A moment bootstrap for the t–J–V model on the rectangular lattice at n = 1/2

Spin-½ electrons move on an infinite two-dimensional lattice, and the operators c are projected so that no site is doubly occupied. The bond vectors, in the lattice basis, are of two types:
  α (chains): (1,0), with t = 1, V = 2, J = 1.5
  β (between chains): (0,1), with t = 0.8, V = 1.6, J = 0.96
Each site has four bonds.

  H = Σ_bonds [−t T_ij + V n_i n_j + J(S_i·S_j − (1/4) n_i n_j)],

with T_ij = Σ_σ (c†_iσ c_jσ + h.c.), n_i = n_i↑ + n_i↓ and S_i the spin at i. There are n = 1/2 electrons per site, and e is the ground-state energy per site. Which families of operators raise the lower bound on e most?

Bounds on e are rounded outwards (lower ones down, upper ones up), and a tiny safety margin can shift even round values. Gaps and percentages come from the rounded bounds.

For any operators O_a, the matrix ⟨O_a† O_b⟩ is positive semidefinite. The expectation values (moments) of a ground state averaged over the symmetries of H obey this. So the least energy of all symmetric moments that do, and that have the given density, is a lower bound, which a sum of squares certifies. Sites are named by position, so 10 is the site at (1,0). The equation of motion
  [c↑(11), H] = −[c↑(01) + c↑(21)] − 0.8 [c↑(10) + c↑(12)] + 1.625 [n(01) + n(21)] c↑(11) + 0.75([S(01) + S(21)]·σ c(11))↑ + 0.5 n(11) [c↑(01) + c↑(21)] − (S(11)·σ [c(01) + c(21)])↑ + 1.36 [n(10) + n(12)] c↑(11) + 0.48([S(10) + S(12)]·σ c(11))↑ + 0.4 n(11) [c↑(10) + c↑(12)] − 0.8(S(11)·σ [c(10) + c(12)])↑
suggests which O to try, with σ the Pauli matrices.

Positive density matrices on single bonds, kept throughout, give e ≥ −1.8001. At that optimum the amplitudes g = ⟨c†_i↑ c_j↑⟩ around a site have Σg² = 4 × 0.250² ≈ 0.250, above Pauli's limit ⟨n↑⟩(1 − ⟨n↑⟩) = 0.250 × 0.750 ≈ 0.188. Operators are taken from windows: those of radius 0 to 3, counted in bonds, around the site 00 hold 1, 5, 13 and 25 sites. Taking as O every c_i and c†_i in the largest window gives −1.0774. That optimum has Σg² = 2 × 0.163² + 2 × 0.132² ≈ 0.088. The site is empty, spin up or spin down with probabilities 0.500, 0.250 and 0.250, and Cauchy–Schwarz limits Σg² to 0.500 × 0.250 ≈ 0.125. With windows of radius 0, 1, 2 and 3 this bound is −1.8001, −1.2807, −1.1449 and −1.0774.

Upper bounds come from trial states. Uncorrelated sites, filled at random, have energy 0.74625. A Fermi sea with one fixed spin direction on each site in a doubled cell (a net spin of 0.25 per site, densities that differ by up to 0.84 on equivalent sites) gives e ≤ −0.2662. Separate strips holding 7/8 of the bonds, in matrix-product states of bond dimension 120, give e ≤ −0.3262. A gap is the distance from a lower bound to −0.3262, relative to the energy 0.74625 + 0.3262 ≈ 1.0725 gained over the uncorrelated sites.

Each round now tries every remaining family and keeps the best. One-site operators fill the window of radius 3, and the others that of radius 2, which has 16 bonds. Here a pair i, j is a bond; a triple i, j, k is any three connected sites; ñ_i = n_i − 2/3. Adjoints and all spin components are included. The 5-site ρ is the density matrix of the sites 00 01 10 11 20. A ground state also has ⟨[H, O]⟩ = 0, which is tried for number-conserving O of low degree whose equation needs no new moments. Trials above a size limit were skipped. Each entry is the rise of the rounded lower bound, in percent of the distance 0.7512 from −1.0774 to the upper bound, and 0 stands for anything under 0.05.
family | new moments at first | round 1 | round 2 | round 3 | round 4 | round 5 | round 6
{n_i, S_i, c†_i c_j} | 186 | 32.0 | 13.1 | 3.1 | 0.6 | kept | kept
c_i c_j | 44 | 12.6 | 0.6 | 0 | 0 | 0 | 0
ñ_i c_j | 118 | 38.5 | 14.5 | kept | kept | kept | kept
S_i c_j | 178 | 26.3 | 10.0 | 11.8 | kept | kept | kept
S_i S_j | 60 | 0 | 0 | 0 | 0 | 0.8 | kept
ñ_i ñ_j c_k | 867 | 25.7 | 12.3 | 3.7 | not tried | not tried | not tried
c_i c_j c_k | 501 | 0 | 0.9 | 0.3 | 0.2 | 0.1 | 0.1
5-site ρ | 467 | 41.8 | kept | kept | kept | kept | kept
⟨[H, O]⟩ = 0 | 0 | no equations | no equations | no equations | no equations | 0 | 0
Once 5-site ρ is in, the gain from c_i c_j c_k grows from 0% to 0.9%.

In the ladder each row adds to those above it. The last columns are some uncertified means at one optimum. Sums and limits use their unrounded values.
added | moments | largest matrix | seconds for this solve alone | lower bound | gap | T_ij on α | S_i·S_j on α | n_i n_j on α | T_ij on β | n_i n_j on β | Σg² | its Cauchy–Schwarz limit
bonds only | 7 | 2 | <0.1 | −1.8001 | 137% | 1.000 | 0.000 | 0.000 | 1.000 | 0.000 | 0.250 | 0.125
c_i | 32 | 25 | <0.1 | −1.0774 | 70% | 0.654 | 0.000 | 0.000 | 0.530 | 0.000 | 0.088 | 0.125
5-site ρ | 499 | 30 | 0.3 | −0.7633 | 41% | 0.417 | −0.046 | 0.134 | 0.685 | 0.075 | 0.080 | 0.125
ñ_i c_j | 594 | 57 | 0.4 | −0.6543 | 31% | 0.479 | −0.079 | 0.153 | 0.518 | 0.134 | 0.062 | 0.125
S_i c_j | 809 | 89 | 0.9 | −0.5656 | 22% | 0.509 | −0.057 | 0.131 | 0.409 | 0.145 | 0.053 | 0.125
{n_i, S_i, c†_i c_j} | 955 | 89 | 2 | −0.5609 | 22% | 0.512 | −0.065 | 0.138 | 0.407 | 0.157 | 0.054 | 0.125
S_i S_j | 1060 | 89 | 1 | −0.5551 | 21% | 0.515 | −0.069 | 0.142 | 0.406 | 0.163 | 0.054 | 0.125
c_i c_j c_k | 1444 | 89 | 4 | −0.5543 | 21% | 0.511 | −0.069 | 0.142 | 0.410 | 0.161 | 0.054 | 0.125

From the bound −0.5543 after round 6, leaving out c_i costs 0.0807; S_i c_j costs 0.0578; ñ_i c_j costs 0.0531; {n_i, S_i, c†_i c_j} costs 0.0101; 5-site ρ costs 0.0090; S_i S_j costs 0.0059; c_i c_j c_k costs 0.0008.

The gap 0.2281 of the best bound splits among the terms of H by the difference of their uncertified means:
term | coefficient per site | mean in the bound | in the best trial state | part of the gap
T_ij on α bonds | −1 | 0.5110 | 0.4608 | 0.050
S_i·S_j on α bonds | 1.5 | −0.0690 | −0.0531 | 0.024
n_i n_j on α bonds | 1.625 | 0.1424 | 0.1465 | 0.007
T_ij on β bonds | −0.8 | 0.4096 | 0.2916 | 0.094
S_i·S_j on β bonds | 0.96 | −0.0657 | −0.0405 | 0.024
n_i n_j on β bonds | 1.36 | 0.1614 | 0.1826 | 0.029

Result: −0.5543 ≤ e ≤ −0.3262, a gap of 21%. The best mean-field energy found, −0.2662, is too high by 0.0600 to 0.2881.